Lower bounds from smaller clusters, for a biexciton with hole masses 1.5 and 1 and electron masses 1.5 and 1

Four point charges move in continuous three-dimensional space, with H = Σ pᵢ²/2mᵢ + Σᵢ<ⱼ qᵢqⱼ/rᵢⱼ and ħ = 1. Particles 1 to 4 have charges +1, −1, +1, −1 and masses 1.5, 1.5, 1, 1. E is the bottom of the spectrum, at zero total momentum. Labels such as 12 name groups of particles. Bound E by splitting H.

Bounds are rounded outwards (lower ones down, upper ones up), with the hydrogen molecules' inverse masses and each ν in the sums over pairs rounded down. Gaps, and percentages of them, come from the printed numbers.

If H is split into pieces, E is at least the sum of their ground energies. An attraction −g/r with kinetic energy νk²/2, where the momentum k is conjugate to the separation, has the ground energy −g²/(2ν). An isolated pair has ν = 1/mᵢ + 1/mⱼ:
attracting pairs | g | ν | energy alone
12 | 1 | 4/3 | −0.375
14, 23 | 1 | 5/3 | −0.3
34 | 1 | 2 | −0.25

Drop the repulsions (13, 24) and divide each particle's kinetic energy equally among its attractions. Rounded down, the pairs get ν₁₂ = 2/3; ν₁₄ = ν₂₃ = 5/6; ν₃₄ = 1, so E ≥ −½[1/(2/3) + 2 × 1/(5/6) + 1/1] = −2.4500. Better, particle 1 gives 0.62 to 12 and 0.38 to 14; 2 gives 0.62 to 12 and 0.38 to 23; 3 gives 0.58 to 23 and 0.42 to 34; 4 gives 0.58 to 14 and 0.42 to 34. Then ν₁₂ = 0.8266; ν₁₄ = ν₂₃ = 5/6; ν₃₄ = 0.84, and E ≥ −½[1/0.8266 + 2 × 1/(5/6) + 1/0.84] ≥ −2.4002.

At zero total momentum p₁ can be eliminated, and any combination Σcₙpₙ with cⱼ − cᵢ = 1 (and c₁ = 0) is conjugate to the separation of i and j. A semidefinite program picks
k₁₂ = p₂ + 0.6p₃ + 0.4p₄, ν₁₂ = 1.071
k₁₄ = 0.313p₂ + 0.486p₃ + p₄, ν₁₄ = 1.21
k₂₃ = −0.313p₂ + 0.687p₃ + 0.173p₄, ν₂₃ = 1.21
k₃₄ = −0.133p₂ − 0.566p₃ + 0.434p₄, ν₃₄ = 1.317
To three decimals, Σνk² is 1.331p₂² + 1.664p₃² + 1.666p₄² + 1.331p₂·p₃ + 1.331p₂·p₄ + 1.331p₃·p₄, and twice the kinetic energy is 1.333p₂² + 1.667p₃² + 1.667p₄² + 1.333p₂·p₃ + 1.333p₂·p₄ + 1.333p₃·p₄. Unrounded, the latter minus the former is positive semidefinite. So E ≥ −½[1/1.071 + 2 × 1/1.21 + 1/1.317] ≥ −1.6730.

A triple can also keep part of a repulsion. Each takes a positive part of the kinetic form, which fixes its three ν (rounded here, with their shares of the isolated values; the rest of each is spent in triples that lack that pair). Its energy is at least inf (hφ)/φ for its Hamiltonian h and any φ > 0 (Barta). Here log φ is a polynomial of 255 terms in compactified distances, and Bernstein expansions verify the infimum. With optimized shares:
124 (and likewise 123): potential −0.5/r₁₂ − 0.64/r₁₄ + 0.6/r₂₄, with ν₁₂ = 0.6570 (49%), ν₁₄ = 0.9582 (57%), ν₂₄ = 0.1647 (9.9%). Its pair 14 alone would have −0.2137, and the triple is above −0.21575.
234 (and likewise 134): potential −0.36/r₂₃ − 0.5/r₃₄ + 0.4/r₂₄, with ν₂₃ = 0.6418 (39%), ν₃₄ = 0.9424 (47%), ν₂₄ = 0.0861 (5.2%). Its pair 34 alone would have −0.1326, and the triple is above −0.13913.
So E ≥ −2 × 0.21575 − 2 × 0.13913 ≥ −0.7098.

Alternatively, keep all six forces. At each distance R of its nuclei, a hydrogen molecule's electrons lie above the clamped curve W(R), which includes 1/R and is bounded below separately. Let −ε(s) be the resulting lower bound on the nuclear motion sk²/2 + W, so that ε(0) = 1.1746. Let 2 and 4 play the molecule's electrons, with an inverse mass of at least a = 0.6666, and keep only the relative motion of 1 and 3, whose inverse masses, rounded down, add up to ν = 1.6666. Scaling gives s = ν/a ≥ 2.5, and E ≥ −ε/a = −1.0118/0.6666 ≥ −1.5179. Better, give a share θ of the whole potential to this molecule, with a = 0.6666, and the rest to a second, of opposite charges, in which 1 and 3 play the electrons, with inverse mass b = 0.6666. What is left lets the nuclei vibrate with s = (1.6666 − 2b)/a ≥ 0.5 and (1.6666 − 2a)/b ≥ 0.5. So E ≥ −1.0194θ²/a − 1.0194(1 − θ)²/b, whose maximum, near θ = 0.500, is at least −0.7647. The value ε = 1.0118 isn't set by the well, but is all that is proved about W beyond R = 170.

From above, 200 correlated Gaussians give E ≤ −0.6345, in ball arithmetic. Relative to that energy:
pieces | E ≥ | gap | seconds
pairs, equal shares | −2.4500 | 286% | –
pairs, tuned shares | −2.4002 | 278% | –
pairs, mixed momenta | −1.6730 | 164% | 0.03
triples | −0.7098 | 12% | 51
one hydrogen molecule | −1.5179 | 139% | –
two hydrogen molecules | −0.7647 | 21% | –
Thus −0.7098 ≤ E ≤ −0.6345, from the row for triples. Triples close 93% of the gap that pairs leave.

The rest is uncertified. The triples' own trial energies add up to −0.7059, so up to about 5.2% of their gap comes from bounding them, and the rest from the splitting. With the repulsions dropped, the best triples would give about −1.63. In the Gaussian state the repulsion is 0.510 (13, 24), or 49% of the pairs' gap of 1.0385. Each triple's mean in that state exceeds its bound. The last column is the loss, relative to |E|, of the best splitting without that triple and its copies.
triple | mean | excess, over all copies | loss without it
124 (×2) | −0.19558 | 0.04034 | 55%
234 (×2) | −0.12168 | 0.03490 | 41%

The relaxations' optimal ⟨1/r⟩, beside the Gaussian state's:
pairs | coupling | pairs' optimum | triples' optimum | Gaussians
12 | −1 | 0.934 | 0.58 | 0.617
13, 24 | +1 | dropped | 0.26 | 0.255
14, 23 | −1 | 0.826 | 0.46 | 0.365
34 | −1 | 0.759 | 0.43 | 0.433